Boundary terms in a cluster bound for the t–J model on a branched chain with five sites per cell at n = 3/10

Spin-½ electrons move on an infinite one-dimensional lattice with sites A, B, C, D and E in each cell, and the operators c are projected so that no site is doubly occupied. Each cell's bonds, with the far end's cell offset in brackets, are of three types:
  α: A–B, A–D
  β: B–E, C–D
  γ: A–A(1)
Coordination numbers are 4 for A, 2 for B and D, and 1 for C and E.

  H = Σ_bonds [−t T_ij + J(S_i·S_j − (1/4) n_i n_j)],

with T_ij = Σ_σ (c†_iσ c_jσ + h.c.), n_i = n_i↑ + n_i↓ and S_i the spin at i. Here t = 1 and J = 1. There are n = 3/10 electrons per site, or 3/2 per cell, and e is the ground-state energy per site.

Take the cluster A0 B0 C0 D0 A1 B1, with sites numbered 1 to 6 in that order. Sites are named by position, so B1 is site B of cell 1. Which equalities between the means of equivalent operators raise its lower bound on e most, starting from equal weights?

Bounds are rounded outwards (lower ones down, upper ones up). Gaps and percentages come from the printed numbers.

Averaging a ground state over the lattice's symmetries keeps its energy and gives equivalent terms equal means. The equivalent sites are B ~ D and C ~ E. So if a cluster operator h has the same total coefficient, for each type of term, as one cell of H − μ Σ n_i, then 5e − 1.5μ = ⟨h⟩, which is at least the lowest level λ of h over all sectors of particle number and Sᶻ. Each bound has its own best μ, and a cluster's means refer to a mixture of the lowest states of h with the right density. The cluster has the bonds α 12 14 56, β 34, γ 15. Equal weights give
  h = −(2/3)(T_12 + T_14 + T_56) − 2 T_34 − T_15 + (2/3)(S_1·S_2 + S_1·S_4 + S_5·S_6) − (1/6)(n_1 n_2 + n_1 n_4 + n_5 n_6) + 2 S_3·S_4 − 0.5 n_3 n_4 + S_1·S_5 − 0.25 n_1 n_5 − μ[0.5(n_1 + n_5) + (2/3)(n_2 + n_4 + n_6) + 2 n_3],
and e ≥ −0.6851 at μ ≈ −1.23. The largest sector has 90 states. Some of the means that should agree are (uncertified)
  T_12 0.410, T_14 0.419, T_56 0.362;
  S_1·S_2 −0.009, S_1·S_4 −0.231, S_5·S_6 −0.002;
  n_1 n_2 0.012, n_1 n_4 0.308, n_5 n_6 0.003;
  n_1 0.522, n_5 0.414;
  n_2 0.094, n_4 0.645, n_6 0.083.

Upper bounds come from trial states. Uncorrelated sites, filled at random, have energy −0.0225. A Fermi sea with one fixed spin direction on each site (a net spin of 0.15 per site) gives e ≤ −0.4819. Matrix-product states of bond dimension 16, 40 and 100 give e ≤ −0.5370, −0.5407 and −0.5414. A gap is the distance from a lower bound to −0.5414, relative to the energy −0.0225 + 0.5414 = 0.5189 gained over the uncorrelated sites.

If operators F and G are equivalent in the lattice, a multiple of F − G may be added to h, and the best one forces ⟨F⟩ = ⟨G⟩. We write S_ij = ½ c†_i σ c_j + h.c. (σ being the Pauli matrices). For the five types of operator whose means disagree most, among simple ones on up to three orbitals, imposing just the most violated relation gives
  n_4 − n_6, with mean 0.562: e ≥ −0.6390;
  n_4 T_15 − n_6 T_15, with mean 0.525: e ≥ −0.6382;
  S_6·S_15 − S_4·S_15, with mean 0.394: e ≥ −0.6470;
  n_1 n_4 − n_5 n_6, with mean 0.305: e ≥ −0.6471;
  n_1 T_45 − n_5 T_16, with mean 0.267: e ≥ −0.6617.
Each step below makes such trials and keeps the best, reoptimizing all coefficients. An arrow is a translation, and ~ another symmetry.
step | F | G | their sites | ⟨F⟩, ⟨G⟩ before | both after | lower bound | its rise as a share of the starting gap
1 | n_4 T_15 | n_6 T_15 | D0 A0 A1 ~ B1 A0 A1 | 0.541, 0.016 | 0.270 | −0.6382 | 33%
2 | n_4 | n_2 | D0 ~ B0 | 0.422, 0.124 | 0.332 | −0.6212 | 12%
3 | n_1 n_4 | n_5 n_6 | A0 D0 ~ A1 B1 | 0.129, 0.074 | 0.099 | −0.6186 | 1.8%
4 | T_25 | T_45 | B0 A1 ~ D0 A1 | 0.571, 0.459 | 0.506 | −0.6170 | 1.1%
5 | T_45 | T_16 | D0 A1 ~ A0 B1 | 0.506, 0.457 | 0.488 | −0.6166 | 0.3%
6 | T_56 | T_14 | A1 B1 ~ A0 D0 | 0.595, 0.554 | 0.562 | −0.6161 | 0.3%
7 | S_2·S_15 | S_6·S_15 | B0 A0 A1 ~ B1 A0 A1 | −0.123, −0.143 | −0.137 | −0.6158 | 0.2%
8 | n_4 | n_6 | D0 ~ B1 | 0.325, 0.312 | 0.322 | −0.6155 | 0.2%
9 | n_1 | n_5 | A0 → A1 | 0.509, 0.489 | 0.505 | −0.6147 | 0.6%
10 | S_5·S_16 | S_1·S_25 | A1 A0 B1 ~ A0 B0 A1 | −0.173, −0.182 | −0.177 | −0.6145 | 0.1%
11 | S_2·S_16 | S_6·S_25 | B0 A0 B1 ~ B1 B0 A1 | −0.057, −0.067 | −0.061 | −0.6144 | 0.1%
12 | S_2·S_45 | S_4·S_25 | B0 D0 A1 ~ D0 B0 A1 | −0.101, −0.108 | −0.105 | −0.6142 | 0.1%
13 | n_4 T_16 | n_6 T_45 | D0 A0 B1 ~ B1 D0 A1 | 0.143, 0.133 | 0.140 | −0.6141 | 0.1%
14 | n_5 T_46 | n_1 T_46 | A1 D0 B1 ~ A0 D0 B1 | 0.150, 0.144 | 0.147 | −0.6140 | 0.1%
15 | n_2 n_5 | n_4 n_5 | B0 A1 ~ D0 A1 | 0.125, 0.120 | 0.122 | −0.6139 | 0.1%

Steps 1, 4, 5, 7, 10, 11, 12, 13, 14 and 15 bring in operators that h did not contain. Rounded to three decimals, the final certificate, at μ = −1.027, adds to h
  0.092(n_4 T_15 − n_6 T_15) + 0.53(n_4 − n_2) − 0.769(n_1 n_4 − n_5 n_6) + 0.15(T_25 − T_45) + 0.371(T_45 − T_16) + 0.708(T_56 − T_14) + 0.057(S_2·S_15 − S_6·S_15) + 0.753(n_4 − n_6) + 0.382(n_1 − n_5) + 0.268(S_5·S_16 − S_1·S_25) + 0.208(S_2·S_16 − S_6·S_25) + 0.491(S_2·S_45 − S_4·S_25) + 0.225(n_4 T_16 − n_6 T_45) + 0.112(n_5 T_46 − n_1 T_46) + 0.125(n_2 n_5 − n_4 n_5).
With 0, 1, 2, … electrons the lowest levels are about 0.00, −1.10, −1.529, −1.529, −1.495, −0.65, 1.17. The proved minimum gives e ≥ [−1.5289 − 1.027 × 1.5]/5 ≥ −0.6139.

Optimizing the weights of H's terms imposes 9 relations and gives −0.6164. Whole families add to that:
family | more relations | lower bound | share of that gap closed
+ n_k T_ij | 14 | −0.6141 | 3.1%
+ S_k·S_ij | 14 | −0.6142 | 2.9%
+ T_ij | 2 | −0.6149 | 2.0%
+ n_k S_i·S_j | 14 | −0.6155 | 1.2%
+ n_i n_j | 2 | −0.6156 | 1.1%
+ n_k n_i n_j | 4 | −0.6158 | 0.8%
+ S_i·S_j | 2 | −0.6160 | 0.5%
+ the families on up to two orbitals together | 6 | −0.6145 | 2.5%
+ the families on up to three orbitals together | 52 | −0.6125 | 5.2%
The single families' largest mismatches at the optimized weights are n_1 T_45 0.228 against n_5 T_16 0.195; S_5·S_16 −0.156 against S_1·S_45 −0.185; T_25 0.513 against T_16 0.462; n_5 S_1·S_4 −0.003 against n_1 S_5·S_6 −0.010; n_1 n_6 0.139 against n_2 n_5 0.120; n_1 n_5 n_6 0.016 against n_1 n_4 n_5 0.006; S_2·S_5 −0.062 against S_4·S_5 −0.076.
The last row took 1 s from a warm start, and the 15 chosen relations reach 98% of its gain over their starting point.

The gap 0.0711 of the best bound splits among the terms of H by the difference of their uncertified means:
term | coefficient per site | mean in the bound | in the best trial state | part of the gap
T_ij on α bonds | −0.4 | 0.555 | 0.561 | −0.002
S_i·S_j on α bonds | 0.4 | −0.075 | −0.069 | 0.002
T_ij on β bonds | −0.4 | 0.457 | 0.441 | 0.006
T_ij on γ bonds | −0.2 | 0.655 | 0.390 | 0.053
S_i·S_j on γ bonds | 0.2 | −0.118 | −0.047 | 0.014
n_i n_j on γ bonds | −0.05 | 0.171 | 0.219 | −0.002
Three smaller terms, not listed, make up 0.0001.

Result: −0.6125 ≤ e ≤ −0.5414, a gap of 14%. The lower bound comes from adding the families on up to three orbitals together, by a separate certificate that is not shown. The best mean-field energy found, −0.4819, is too high by 0.0595 to 0.1306.